The least kinetic energy at given moments

(a) A state of a particle on the line has ⟨t⟩ = 11/26, ⟨t²⟩ = 50/91, ⟨t³⟩ = 51/182 and ⟨t⁴⟩ = 107/273, where t = tanh x. Bound the least possible value T of ‖∇ψ‖² for such a state, with ‖ψ‖ = 1.
(b) As in (a), with ⟨t⟩ = 1/4, ⟨t²⟩ = 27/110, ⟨t³⟩ = 21/220 and ⟨t⁴⟩ = 76/715.

Bounds are rounded outwards (lower ones down, upper ones up). Gaps and percentages come from the rounded numbers as printed.

(a) Every real W(x) gives T ≥ ⟨W′ − W²⟩. For W = ΣaᵢWᵢ that is a·b − a·Ma, with bᵢ = ⟨Wᵢ′⟩ and Mᵢⱼ = ⟨WᵢWⱼ⟩, and it is largest at Ma = b/2.

Take W₁ = 1:
  b₁ = 0
  M₁₁ = 1
That gains nothing.

Add W₂ = t:
  b₂ = ⟨−t² + 1⟩ = −50/91 + 1 = 41/91
  M₁₂ = ⟨t⟩ = 11/26
  M₂₂ = ⟨t²⟩ = 50/91
The best field is W = 1066t/1753 − 451/1753, so T ≥ ((1066/1753)·(41/91))/2 = 1681/12271 > 0.136.

Add W₃ = t²:
  b₃ = ⟨−2t³ + 2t⟩ = −51/91 + 11/13 = 2/7
  M₁₃ = ⟨t²⟩ = 50/91
  M₂₃ = ⟨t³⟩ = 51/182
  M₃₃ = ⟨t⁴⟩ = 107/273
The best field is W = 95319t²/70256 + 15217t/35128 − 65249/70256, so T ≥ ((15217/35128)·(41/91) + (95319/70256)·(2/7))/2 > 0.291.

The given moments are those of ψ = (1 + t + 2t²)φ with φ = sech x, as follows from (n + 2)⟨tⁿ⁺¹⟩ = n⟨tⁿ⁻¹⟩ under φ². In those averages
  norm = ⟨4t⁴ + 4t³ + 5t² + 2t + 1⟩ = 4/5 + 5/3 + 1 = 52/15
  kinetic = ⟨36t⁶ + 24t⁵ − 32t⁴ − 24t³ + 5t² + 6t + 1⟩ = 36/7 − 32/5 + 5/3 + 1 = 148/105
so T ≤ (148/105)/(52/15) = 37/91 < 0.407.

So 0.291 ≤ T ≤ 0.407, a gap of 29% of the upper bound. The successive lower bounds 0.136 and 0.291 reach 33% and 71% of it.

(b) Take W₁ = 1:
  b₁ = 0
  M₁₁ = 1
That gains nothing.

Add W₂ = t:
  b₂ = ⟨−t² + 1⟩ = −27/110 + 1 = 83/110
  M₁₂ = ⟨t⟩ = 1/4
  M₂₂ = ⟨t²⟩ = 27/110
The best field is W = 332t/161 − 83/161, so T ≥ ((332/161)·(83/110))/2 = 6889/8855 > 0.777.

Add W₃ = t²:
  b₃ = ⟨−2t³ + 2t⟩ = −21/110 + 1/2 = 17/55
  M₁₃ = ⟨t²⟩ = 27/110
  M₂₃ = ⟨t³⟩ = 21/220
  M₃₃ = ⟨t⁴⟩ = 76/715
The best field is W = 266695t²/125656 + 104711t/62828 − 117817/125656, so T ≥ ((104711/62828)·(83/110) + (266695/125656)·(17/55))/2 > 0.956.

The given moments are those of ψ = (1 + t + 2t²)φ with φ = sech³x, as follows from (n + 6)⟨tⁿ⁺¹⟩ = n⟨tⁿ⁻¹⟩ under φ². In those averages
  norm = ⟨4t⁴ + 4t³ + 5t² + 2t + 1⟩ = 4/21 + 5/7 + 1 = 40/21
  kinetic = ⟨100t⁶ + 80t⁵ − 4t⁴ − 28t³ − 7t² + 2t + 1⟩ = 500/231 − 4/21 − 1 + 1 = 152/77
so T ≤ (152/77)/(40/21) = 57/55 < 1.037.

So 0.956 ≤ T ≤ 1.037, a gap of 7.8% of the upper bound. The successive lower bounds 0.777 and 0.956 reach 75% and 92.2% of it.